Ground-space overlaps and the gap of a qutrit chain with a matrix-product ground state

On an infinite chain with the states |0⟩, |1⟩, |2⟩, Ω has amplitudes ⋯A(s₁)A(s₂)⋯, where
A(0) = [[0,0,0], [2,0,0], [0,−1,0]]
A(1) = [[1,0,0], [0,3,0], [0,0,−2]]
A(2) = [[0,3,0], [0,0,3], [0,0,0]]
In H = Σhᵢ, each h projects 3 adjacent sites on the kernel of their density matrix in Ω. Bound the bulk gap Δ.

All bounds are rounded outwards (lower ones down, upper ones up). Percentages come from the printed bounds.

The entries of A(s₁)A(s₂)A(s₃) give the 3-site states that occur in Ω:
(1,1): |111⟩ + 6|120⟩ + 6|201⟩ + 18|210⟩
(1,2): 3|112⟩ + 9|121⟩ + 18|202⟩ + 27|211⟩ − 9|220⟩
(1,3): 9|122⟩ + 27|212⟩ − 18|221⟩
(2,1): 2|011⟩ + 12|020⟩ + 6|101⟩ + 18|110⟩ − 6|200⟩
(2,2): 6|012⟩ + 18|021⟩ + 18|102⟩ + 27|111⟩ − 9|120⟩ − 9|201⟩ + 6|210⟩
(2,3): 18|022⟩ + 27|112⟩ − 18|121⟩ − 9|202⟩ + 12|211⟩
(3,1): −2|001⟩ − 6|010⟩ + 4|100⟩
(3,2): −6|002⟩ − 9|011⟩ + 3|020⟩ + 6|101⟩ − 4|110⟩
(3,3): −9|012⟩ + 6|021⟩ + 6|102⟩ − 8|111⟩
They span 9 of 27 dimensions. Products of length 2 span all 3×3 matrices and 3 sites have exactly 9 zero-energy states. So on any longer stretch those differ only by their end indices, and Ω is the infinite chain's only one.

Lower bounds. Let εₘ be the least nonzero level of m consecutive terms with open ends. Terms more than 2 apart commute, so their products are ≥ 0, and ‖h‖ ≤ 1. Squaring the block and adding its translates, as Knabe did, then gives Δ ≥ (mεₘ − 2²)/(m − 2), which no length below makes positive. A semidefinite program also finds a γ for which H² − γH splits into positive m-term pieces and positive distant products, so Δ ≥ γ.
m | largest matrix | εₘ ≥ | unknowns in the program | γ | seconds
3 | 51 | 0.6362 | 458 | 0.583 | 0.3
4 | 141 | 0.6303 | – | not run | 0.06
5 | 393 | 0.6252 | – | not run | 0.4

The transfer map E(X) = ΣA(s)XA(s)ᵀ is [[1,9,0], [4,9,9], [0,1,4]] on X₁₁,X₂₂,X₃₃, [[3,9], [−2,−6]] on X₁₂,X₂₃ (likewise transposed) and −2 on X₁₃ (likewise transposed). From (x + 3)²(x + 2)²x²(x − 13)(x² − x − 9) = 0 its top eigenvalue is λ = 13, with left eigenvector L = diag(1, 3, 3) and right R = diag(27, 36, 4). The next in modulus is 3.54, so the correlation length is 0.769.

Inner products of n-site ground states are entries of Eⁿ, here block by block:
E²: [[37,90,81], [40,126,117], [4,13,25]]; [[−9,−27], [6,18]]; 4
E³: [[397,1224,1134], [544,1611,1602], [56,178,217]]; [[27,81], [−18,−54]]; −8
They fix δ = ‖G_XY G_YZ − G_XYZ‖, where G projects on the zero-energy states of adjacent stretches X, Y, Z. Following Fannes, Nachtergaele and Werner, cover the chain by blocks XY of m terms, s = |X| = |Z| sites apart. Each is at least εₘ(1 − G), and those projectors add up to an operator with gap at least 1 − 2δ. Averaging over the s placements gives Δ ≥ (s/m)εₘ(1 − 2δ):
3+2+3 sites: δ ≤ 0.227, Δ ≥ (3/3)·0.6362·0.546 ≥ 0.347
3+3+3 sites: δ ≤ 0.0526, Δ ≥ (3/4)·0.6303·0.8948 ≥ 0.422
4+3+4 sites: δ ≤ 0.0515, Δ ≥ (4/5)·0.6252·0.897 ≥ 0.448
Nachtergaele's martingale method instead sorts an excitation by the leftmost site Z at which it leaves the ground space. If YZ has n sites and m terms, X is infinite and δ√n < 1, then Δ ≥ εₘ(1 − δ√n)²/m:
∞+4+1 sites: δ ≤ 0.0151, δ√5 ≤ 0.034, Δ ≥ 0.6362·0.966²/3 ≥ 0.197
∞+5+1 sites: δ ≤ 0.00351, δ√6 ≤ 0.009, Δ ≥ 0.6303·0.991²/4 ≥ 0.154
∞+6+1 sites: δ ≤ 0.00088, δ√7 ≤ 0.003, Δ ≥ 0.6252·0.997²/5 ≥ 0.124

One site has density matrix [[144,0,0], [0,349,0], [0,0,144]]/637. A single mode Σₓe^(ikx)(Oₓ − ⟨O⟩)Ω is orthogonal to Ω, so Δ is at most its energy f/S, where f and S are the Fourier sums over all x of ⟨O₀†HOₓ⟩ and of the connected Cₓ = ⟨O₀†Oₓ⟩. Cₓ and S come from unrounded values. Leaving out each O that repeats a bound:
O | ⟨O⟩ | C₀, C₁, C₂ | f | k | S | Δ ≤
|0⟩⟨0| | 144/637 | 0.175, −0.0381, −0.00295 | 0.336 − 0.164 cos k − 0.0184 cos 2k | 0 | 0.0874 | 1.76
|0⟩⟨1| | 0 | 349/637, 108/8281, −0.0351 | 0.716 + 0.183 cos k − 0.0588 cos 2k | π | 0.431 | 1.11
|0⟩⟨2| | 0 | 144/637, −648/8281, 0.0120 | 0.446 − 0.244 cos k + 0.0215 cos 2k | π | 0.411 | 1.74
|1⟩⟨0| | 0 | 144/637, 108/8281, −0.0351 | 0.390 + 0.0449 cos k − 0.0601 cos 2k | 2π/3 | 0.266 | 1.50
Optimizing a plane wave of one tensor that replaces the A's on 1, 2, 3, 4 sites (18, 54, 162, 486 parameters, 2 s) gives Δ ≤ 0.600, 0.598, 0.598, 0.598 at k = π.

So 0.583 ≤ Δ ≤ 0.598, a width of 2.5% of the upper bound. Overlapping blocks reach 75% of the upper bound, and the martingale method 33%.